Temple and Schur bounds for Cu₄ as a centred triangle

All 4 sites are Cu²⁺ (s = 1/2). H = Σ J Sᵢ·Sⱼ over 6 bonds (model values, cm⁻¹):
J = 130 on 2–3
J = 100 on 3–4
J = 80 on 2–4
J = 20 on 1–2, 1–3
J = 18 on 1–4
Bound E(S), the lowest energy of total spin S, and find the ground state's spin.

Bounds are rounded outwards (lower ones down, upper ones up), and the terms of Schur's sum are rounded up. Errors and differences come from the printed numbers.

With S(…) summing spins, H is H₀ = 130 S₂·S₃ + 80 S(2,3)·S₄ + 20 S₁·S(2,3,4) plus V = −2 S₁·S₄ + 20 S₃·S₄. If S(2,3) and S(2,3,4) have spins a and b, H₀ has Kambe's levels ε = 25 a(a+1) + 30 b(b+1) + 10 S(S+1) − 135. Piece by piece,
  −2 S₁·S₄ ≥ −2×(1/2)×(1/2) = −0.5
  20 S₃·S₄ ≥ −20×(1/2)×(1/2 + 1) = −15
So V ≥ −0.5 − 15 = −15.5.

By Weyl, a sector's nth level is at least its nth ε − 15.5; ρ is this bound for n = 2. Its first Kambe state has ⟨H⟩ = η ≥ E, where each bond of V adds J × projection factors × the dot product of the groups it joins. V's squared elements w to other states follow from 6j symbols, and only nonzero ones are listed. Temple gives E ≥ η − Σw/(ρ − η) if η < ρ. The Schur complement gives E ≥ L if L < ρ and Σ w/(ε − 15.5 − L) ≤ η − L.

S = 1, 3 multiplets: (a, b) = (0, 1/2) at ε = −92.5, (1, 1/2) at −42.5, (1, 3/2) at 47.5.
  η = −92.5 − 2×(1/4) + 0 = −93, and ρ = −58.
  To (1, 1/2) at −42.5: w = 20²×3/16 = 75
  Temple: E ≥ −93 − 75/35 ≥ −95.15.
  Schur: L = −95.03 works, as 75/37.03 ≤ 2.025385 ≤ 2.03.

S = 0, 2 multiplets: (a, b) = (0, 1/2) at ε = −112.5, (1, 1/2) at −62.5.
  η = −112.5 − 2×(−3/4) + 0 = −111, and ρ = −78.
  To (1, 1/2) at −62.5: w = 20²×3/16 = 75
  Temple: E ≥ −111 − 75/33 ≥ −113.28.
  Schur: L = −113.14 works, as 75/35.14 ≤ 2.135 ≤ 2.14.

Diagonalization certifies −94.76769 ≤ E(1) ≤ −94.76768. Errors from that upper end, relative to η − E ≈ −93 + 94.76768 = 1.76768, with Schur and Ritz keeping the lowest Kambe states exactly:
  Weyl: ≥ −108 (749%)
  Temple: ≥ −95.15 (22%)
  1 state: ≥ −95.03 (15%), ≤ −93 (100%)
  2 states: ≥ −94.76773 (<0.01%), ≤ −94.76744 (0.014%)
With the true second level, about −50.57410, in place of ρ, Temple's formula would give −93 − 75/42.4259 ≈ −94.76779, an error of <0.01%.

For other spins Weyl gives E(2) ≥ 72 from (1, 3/2). So S = 0 is lowest, by between −94.76769 + 111 = 16.23231 and −94.76768 + 113.14 = 18.37232 cm⁻¹.